BC¹⁰⁺ at a bond length of 0.15: a two-sided bound from Temple's inequality, and the terms that raise the lower bound

An electron moves around two fixed nuclei on the z axis: A, of charge 6, at z = −0.075, and B, of charge 5, at z = 0.075. Its distances are a from A and b from B. E is the ground-state energy. In atomic units, without the constant Coulomb energy between A and B,
  H = −∇²/2 + V, with V = −6/a − 5/b.
The task is to bound E from both sides, without a basis set. Proved bounds are rounded outwards at each step, starting from unrounded values. The window and the final percentages come from the printed energies, and a number after “at most” is rounded up.

The configurations are |a − b| ≤ 0.15 ≤ a + b. Let c = (a² + b² − 0.0225)/(2ab), the cosine of the angle between the directions to A and B. The lowest state is unique and has no nodes, so it is a function of a and b. With Δ = ∇²,
  |∇a|² = 1, |∇b|² = 1, ∇a·∇b = c, Δa = 2/a, Δb = 2/b.

Let E₁ be the next level among states of this form, or the start of their continuum if there is none. On these states (H − E)(H − E₁) ≥ 0, as no level lies between. For a trial state with mean ⟨H⟩ < E₁ and variance σ² = ⟨H²⟩ − ⟨H⟩², that gives
  ⟨H⟩ − σ²/(E₁ − ⟨H⟩) ≤ E ≤ ⟨H⟩ (Temple's inequality).
E₁ may be replaced by a proved lower bound that is still above ⟨H⟩, but not by a variational estimate, which is too high. So first bound E₁ from below.

Give the nuclei shares κ₁ and κ₂ of the kinetic energy, with κ₁ + κ₂ = 1. The two parts are hydrogen-like, with levels −18/(κ₁n²) and −25/(2κ₂n²) for n ≥ 1. At the best split, these add up to −(6/n₁ + 5/n₂)²/2. By Weyl's inequality, n₁ = n₂ = 1 bounds the lowest level, and n₁ = 2, n₂ = 1 the second. This proves E₁ ≥ −32.

That argument ignores how much the two nuclei's lowest orbitals overlap. The Birman–Schwinger principle uses it. Let T = (k² − ∇²)/2. The eigenvalues of T⁻¹(1/a) are 1/(kn) for n ≥ 1, and the largest belongs to the Sturmian exp(−ka). So in the inner product ⟨f|T|g⟩,
  kT⁻¹(6/a + 5/b) ≤ 11/2 + (6Π₁ + 5Π₂)/2,
where Π₁ and Π₂ project on the two nuclei's Sturmians. Their overlap is O = (1 + w) exp(−w), with w = 0.15k, so the second largest eigenvalue of 6Π₁ + 5Π₂ is Λ = 5.5 − √(0.25 + 30O²). At most one level lies below −k²/2 if 11/2 + Λ/2 ≤ k. Iterate, working from unrounded values and rounding k up:
  k | O | Λ | 11/2 + Λ/2
  8 | 0.6626 | 1.8364 | 6.4182
  6.42 | 0.7494 | 1.3652 | 6.1826
  6.19 | 0.7620 | 1.2963 | 6.1481
  6.15 | 0.7642 | 1.2843 | 6.1422
The condition holds at k = 6.15, which proves E₁ ≥ −19.0.

The better of these is E₁ ≥ −19. Now take ψ = P exp(−S). For any function g,
  H(g exp(−S)) = (Wg + ∇S·∇g − Δg/2) exp(−S), with W = V + ΔS/2 − |∇S|²/2.
The variance is the mean square of Hψ/ψ − ⟨H⟩, the deviation of the local energy. Each round shows how much of it lies in a few regions, but chooses its term by scanning a fixed list of 13 terms for P and 3 for S, with S limited to three terms in all. A constant in a denominator is tried at two values, and the better is used. Terms are ranked by the lower bound that they give. The best term, one of the next four, the one with the lowest ⟨H⟩ and a few drawn at random are shortlisted and optimized more thoroughly, and the best of them is kept. A large variational calculation, which is no part of the proof, is done first to set the regions and the constants, to measure gains and to judge when to stop.
The tables below are only computed. Those of the shortlists use unrounded values, and leave out near-ties with the best. For each state that is kept, P is optimized again after S is rounded, and ⟨H⟩ and σ² are enclosed by quadrature with rigorous error bounds.

Start with S = 5.3a + 4b and P = 1. The local energy is
  W = −0.7/a − 1/b − 22.045 − 21.2c,
so its mean and variance follow from those of its terms, which are shown rounded:
  term | mean | covariances with the terms so far
  1/a | 7.5984 | 47.10
  1/b | 7.0454 | 3.33, 36.44
  c | 0.57460 | −1.330, −1.245, 0.1828
Then ⟨H⟩ ≈ −46.591 and σ² ≤ 54.1. Temple's correction is at most 54.1/27.5 ≤ 1.97, which proves −48.57 ≤ E ≤ −46.59.

Round 1. Of four regions, which may overlap, those with the most variance are:
  region | probability | share of σ² | mean deviation there
  a < 0.08 | 11% | 38% | 1
  b < 0.08 | 9% | 45% | −2
  c < −0.1 | 9% | 40% | 11
With S = αa + βb, some shortlisted terms for P have these values of ∇S·∇g − Δg/2:
  g = 1/(0.1 + b): 1/(b(0.1 + b)²) − β/(0.1 + b)² − αc/(0.1 + b)² − 1/(0.1 + b)³
  g = a²: −3 + 2αa + 2βac
  g = b²: −3 + 2βb + 2αbc
  g = (a + b)³: −3(a + b)²/a − 3(a + b)²/b − 6(1 + c)(a + b) + 3α(1 + c)(a + b)² + 3β(1 + c)(a + b)²
  g = b: −1/b + β + αc
With all the parameters optimized again for each shortlisted term:
  term | its coefficient | ⟨H⟩ | σ² | lower bound
  (a − b)² in S | −3.8 | −46.6931 | 2.07 | −46.768
  1/(0.1 + b) in P | 0.042 | −46.3155 | 37.6 | −47.693
  a² in P | 7.0 | −46.0493 | 49.9 | −47.89
  b² in P | 7.6 | −46.0352 | 46.1 | −47.74
  (a + b)³ in P | no gain (meaning under about 1% of what is left to gain)
  b in P | no gain
Keep (a − b)² in S. Rounded, S = 4.96a + 3.9b − 3.8(a − b)² and P = 1.
Then ⟨H⟩ ≈ −46.68947 and σ² ≤ 2.18. Temple's correction is at most 2.18/27.6 ≤ 0.0790, which proves −46.7685 ≤ E ≤ −46.6894.

Round 2. Of four regions, which may overlap, those with the most variance are:
  region | probability | share of σ² | mean deviation there
  a < 0.08 | 11% | 16% | −1.1
  b < 0.08 | 9% | 11% | −0.8
  a > 0.3 | 14% | 41% | 2.4
With S = αa + βb + γ(a − b)², some shortlisted terms for P have these values of ∇S·∇g − Δg/2:
  g = 1/(0.3 + a): 1/(a(0.3 + a)²) − α/(0.3 + a)² + 2γ(a − b)(c − 1)/(0.3 + a)² − βc/(0.3 + a)² − 1/(0.3 + a)³
  g = ab: −a/b − b/a − c + αb + βa + 2γa(a − b)(c − 1) + 2γb(1 − c)(a − b) + αac + βbc
  g = 1/(a + b): 1/(a(a + b)²) + 1/(b(a + b)²) − α(1 + c)/(a + b)² − β(1 + c)/(a + b)² − 2(1 + c)/(a + b)³
With all the parameters optimized again for each shortlisted term:
  term | its coefficient | ⟨H⟩ | σ² | lower bound
  1/(0.3 + a) in P | −0.053 | −46.71563 | 0.814 | −46.7450
  ab in P | −1.1 | −46.71887 | 0.639 | −46.7419
  1/(a + b) in P | −0.0054 | −46.72293 | 0.353 | −46.7357
Keep 1/(a + b) in P. Rounded, S = 5.09a + 4.05b − 3.87(a − b)² and P = 1 − 0.0054/(a + b).
Then ⟨H⟩ ≈ −46.72287 and σ² ≤ 0.356. Temple's correction is at most 0.356/27.7 ≤ 0.0129, which proves −46.7358 ≤ E ≤ −46.7228.

Round 3. Of four regions, which may overlap, those with the most variance are:
  region | probability | share of σ² | mean deviation there
  a < 0.08 | 11% | 15% | −0.31
  a > 0.3 | 13% | 47% | 1.0
  c < −0.1 | 9% | 14% | −0.05
With S = αa + βb + γ(a − b)², some shortlisted terms for P have these values of ∇S·∇g − Δg/2:
  g = (a + b)³: −3(a + b)²/a − 3(a + b)²/b − 6(1 + c)(a + b) + 3α(1 + c)(a + b)² + 3β(1 + c)(a + b)²
  g = a: −1/a + α + 2γ(1 − c)(a − b) + βc
  g = 1/(0.5 + b): 1/(b(0.5 + b)²) − β/(0.5 + b)² + 2γ(1 − c)(a − b)/(0.5 + b)² − αc/(0.5 + b)² − 1/(0.5 + b)³
  g = 1/(0.5 + b)³: 3/(b(0.5 + b)⁴) − 3β/(0.5 + b)⁴ + 6γ(1 − c)(a − b)/(0.5 + b)⁴ − 3αc/(0.5 + b)⁴ − 6/(0.5 + b)⁵
With all the parameters optimized again for each shortlisted term:
  term | its coefficient | ⟨H⟩ | σ² | lower bound
  (a + b)³ in P | −0.095 | −46.727170 | 0.167 | −46.73320
  a in P | −0.83 | −46.726754 | 0.174 | −46.73301
  1/(0.5 + b) in P | −0.054 | −46.724031 | 0.298 | −46.73480
  1/(0.5 + b)³ in P | −0.0017 | −46.723290 | 0.337 | −46.73545
  ab in P | −0.64 | −46.727562 | 0.113 | −46.73162
Keep ab in P. Rounded, S = 4.99a + 3.95b − 3.7(a − b)² and P = 1 − 0.0039/(a + b) − 0.6ab.
Then ⟨H⟩ ≈ −46.727896 and σ² ≤ 0.106. Temple's correction is at most 0.106/27.7 ≤ 0.00383, which proves −46.73173 ≤ E ≤ −46.72789.

Round 4. Of four regions, which may overlap, those with the most variance are:
  region | probability | share of σ² | mean deviation there
  a < 0.08 | 11% | 35% | −0.26
  a > 0.3 | 12% | 27% | within ±0.005
  c < −0.1 | 9% | 32% | 0.03
With S = αa + βb + γ(a − b)², some shortlisted terms for P have these values of ∇S·∇g − Δg/2:
  g = 1/(0.1 + b): 1/(b(0.1 + b)²) − β/(0.1 + b)² + 2γ(1 − c)(a − b)/(0.1 + b)² − αc/(0.1 + b)² − 1/(0.1 + b)³
  g = b²: −3 + 2βb + 4γb(a − b)(c − 1) + 2αbc
  g = 1/(0.1 + b)³: 3/(b(0.1 + b)⁴) − 3β/(0.1 + b)⁴ + 6γ(1 − c)(a − b)/(0.1 + b)⁴ − 3αc/(0.1 + b)⁴ − 6/(0.1 + b)⁵
  g = b: −1/b + β + 2γ(a − b)(c − 1) + αc
With all the parameters optimized again for each shortlisted term:
  term | its coefficient | ⟨H⟩ | σ² | lower bound
  1/(0.1 + b) in P | 0.00055 | −46.727606 | 0.107 | −46.73148
  b² in P | no gain
  1/(0.1 + b)³ in P | 0.0000019 | −46.727672 | 0.102 | −46.73137
  (a + b)³ in P | 0.14 | −46.728453 | 0.0639 | −46.73076
  b in P | 0.54 | −46.727588 | 0.101 | −46.73123
Keep (a + b)³ in P. Rounded, S = 4.9a + 3.86b − 3.5(a − b)² and P = 1 − 0.0027/(a + b) − 1.35ab + 0.14(a + b)³.
Then ⟨H⟩ ≈ −46.728434 and σ² ≤ 0.0648. Temple's correction is at most 0.0648/27.7 ≤ 0.00234, which proves −46.73078 ≤ E ≤ −46.72843.

Round 5. Of four regions, which may overlap, those with the most variance are:
  region | probability | share of σ² | mean deviation there
  a < 0.08 | 11% | 48% | −0.26
  b < 0.08 | 9% | 21% | 0.23
  c < −0.1 | 9% | 41% | 0.08
With S = αa + βb + γ(a − b)², some shortlisted terms for P have these values of ∇S·∇g − Δg/2:
  g = (a − b)⁴: −4(a − b)³/a + 4(a − b)³/b + 12(a − b)²(c − 1) + 4α(1 − c)(a − b)³ + 4β(a − b)³(c − 1) + 16γ(1 − c)(a − b)⁴
  g = a²: −3 + 2αa + 4γa(1 − c)(a − b) + 2βac
  g = 1/(0.1 + a): 1/(a(0.1 + a)²) − α/(0.1 + a)² + 2γ(a − b)(c − 1)/(0.1 + a)² − βc/(0.1 + a)² − 1/(0.1 + a)³
With all the parameters optimized again for each shortlisted term:
  term | its coefficient | ⟨H⟩ | σ² | lower bound
  b in P | 0.57 | −46.728299 | 0.0599 | −46.73046
  (a − b)⁴ in P | −3.0 | −46.728457 | 0.0520 | −46.73033
  a² in P | no gain
  1/(0.1 + b) in P | 0.00061 | −46.728515 | 0.0575 | −46.73059
  1/(0.1 + a) in P | −0.00085 | −46.728529 | 0.0514 | −46.73038
Keep (a − b)⁴ in P, although 1/(0.1 + a) in P gives a lower ⟨H⟩. Rounded, S = 4.9a + 3.86b − 3.6(a − b)² and P = 1 − 0.0027/(a + b) − 1.34ab + 0.14(a + b)³ − 3(a − b)⁴.
Then ⟨H⟩ ≈ −46.728425 and σ² ≤ 0.0535. Temple's correction is at most 0.0535/27.7 ≤ 0.00194, which proves −46.73037 ≤ E ≤ −46.72842.
Only five rounds were planned, so stop here.

The best of these bounds are −46.73037 ≤ E ≤ −46.72843. The window is 0.0019 wide, at most 4.2×10⁻⁵ of the binding energy below the continuum at 0. The large variational calculation gives E ≈ −46.72874 and E₁ ≤ −16.1 (computed). So 84% of the window lies below E, and a better bound on E₁ could cut Temple's correction by at most 10%.